How much charge puts OH⁸⁺'s 1sσ level at −32?

An electron in ℝ³ has H = −½Δ − λ(8/r_A + 1/r_B) in atomic units, with A and B fixed 0.5 apart. 1sσ is the lowest level with axial angular momentum 0. We enclose the coupling λ at which its energy is −32.

Bounds are rounded outwards (lower ones down, upper ones up), and the denominator ⟨P·WP⟩ is rounded down. Gaps come from the printed bounds.

Put ξ = (r_A+r_B)/0.5, η = (r_B−r_A)/0.5 and ψ = e^(−2ξ)P(ξ,η). Times 2r_Ar_B, the equation becomes LP = λWP, with W = 4.5ξ + 3.5η ≥ 1 and
LP = −(ξ²−1)(P_ξξ − 4P_ξ) − 2ξ(P_ξ − 2P) − (1−η²)(P_ηη − 4P) + 2ηP_η.
L is symmetric for the weight e^(−4ξ), under which ξ and η are independent, with ⟨ξ⟩ = 5/4, ⟨ξ²⟩ = 13/8, ⟨η²⟩ = 1/3, ⟨η⁴⟩ = 1/5, ⟨η⁶⟩ = 1/7, ⟨η⁸⟩ = 1/9, ⟨η¹⁰⟩ = 1/11 and ⟨η¹²⟩ = 1/13.

λ is the lowest eigenvalue of this problem, and Temple's bound needs a floor ρ under the second. The values of 1/λ are the eigenvalues of the attraction relative to −½Δ + 32. For one charge Z they are (1/8)Z times 1 (once), 1/2, 1/3, …, from hydrogen's levels at m = 0. By Weyl's inequality, the sum's second is at most A's second plus B's first. So 1/λ₂ ≤ (1)(1/2) + (1/8)(1), and ρ = 8/5 will do. Adding the two top ones already gives λ ≥ 8/9.

L acts as
L(1) = 4 + 4ξ − 4η²,
L(η) = 6η + 4ξη − 4η³,
L(η²) = −2 + 10η² + 4ξη² − 4η⁴,
L(η³) = −6η + 16η³ + 4ξη³ − 4η⁵,
L(η⁴) = −12η² + 24η⁴ + 4ξη⁴ − 4η⁶,
so P = 4 + 7η + 7η² + 5η³ + 2η⁴ has LP = 2 + 16ξ + 12η + 28ξη + 30η² + 28ξη² + 52η³ + 20ξη³ + 20η⁴ + 8ξη⁴ − 20η⁵ − 8η⁶ and WP = 18ξ + 14η + 31.5ξη + 24.5η² + 31.5ξη² + 24.5η³ + 22.5ξη³ + 17.5η⁴ + 9ξη⁴ + 7η⁵.
Then ⟨P·LP⟩/⟨P·WP⟩ ≈ 681.1455/702.5503, the mean, is between 0.96953 and 0.96954, so λ ≤ 0.96954. The residual f = LP − 0.97WP is
2 − 1.46ξ − 1.58η − 2.555ξη + 6.235η² − 2.555ξη² + 28.235η³ − 1.825ξη³ + 3.025η⁴ − 0.73ξη⁴ − 26.79η⁵ − 8η⁶.
Averaged over η, f² is about 19.904 − 28.409ξ + 11.459ξ², and its exact coefficients give ⟨f²⟩ ≤ 3.02. The variance is at most ⟨f²/W⟩/⟨P·WP⟩, and W ≥ 1 puts that under 3.02/(1×702.5503) ≤ 0.00430. Temple's bound, mean − variance/(ρ − mean), is λ ≥ 0.96953 − 0.00430/(8/5 − 0.96954) ≥ 0.9627.

Goerisch's device recovers what W ≥ 1 wastes: for any polynomial w, ⟨f²/W⟩ ≤ 2⟨fw⟩ − ⟨Ww²⟩ + ⟨(f−Ww)²⟩/1. From 3.02 at w = 0, the best w of degrees (0,1) in ξ and η gives 2.73 (λ ≥ 0.96336), (1,2) gives 2.02 (λ ≥ 0.96496), (1,4) gives 0.966 (λ ≥ 0.96734), (2,6) gives 0.477 (λ ≥ 0.96845) and (4,8) gives 0.471 (λ ≥ 0.96846).

At w = 0, dropping any term but the 4 from 4 + 7η + 7η² + 5η³ + 2η⁴ leaves only λ ≤ 1.12 without 7η, only λ ≤ 1.05 without 7η², [0.55, 1.01] without 5η³ and [0.906, 0.974] without 2η⁴.

Lehmann's method maximizes Temple's bound over all P of given degrees in ξ and η, still with ρ = 8/5. The small w has the same degrees as P, and the large w, which the gap refers to, one more in ξ and two more in η. Each row raises whichever degree turns out to help more.
degrees | λ ≥ (small w) | λ ≥ (large w) | λ ≤ | gap/λ | time
(0,0) | none | none | 1.363 | – | 3 ms
(0,1) | 0.409 | 0.872 | 1.058 | 19% | 4 ms
(0,2) | 0.897 | 0.949 | 0.983 | 3.5% | 9 ms
(0,3) | 0.9554 | 0.9649 | 0.9704 | 0.57% | 10 ms
(0,4) | 0.96630 | 0.96855 | 0.96930 | 0.077% | 20 ms
(0,5) | 0.96761 | 0.96898 | 0.96924 | 0.027% | 20 ms
(1,5) | 0.969017 | 0.969100 | 0.969136 | 0.0037% | 70 ms
(1,6) | 0.9690818 | 0.9691244 | 0.9691337 | 0.00096% | 80 ms
(2,6) | 0.9691268 | 0.9691307 | 0.9691322 | 0.00015% | 0.2 s

By scaling, charges 8 and 1 at the distance 0.5λ have the energy (−32)/λ². By the virial theorem, distance times energy falls as they part, so OH⁸⁺ at 0.5 has 1sσ below (−32)/0.969133 ≤ −33.01.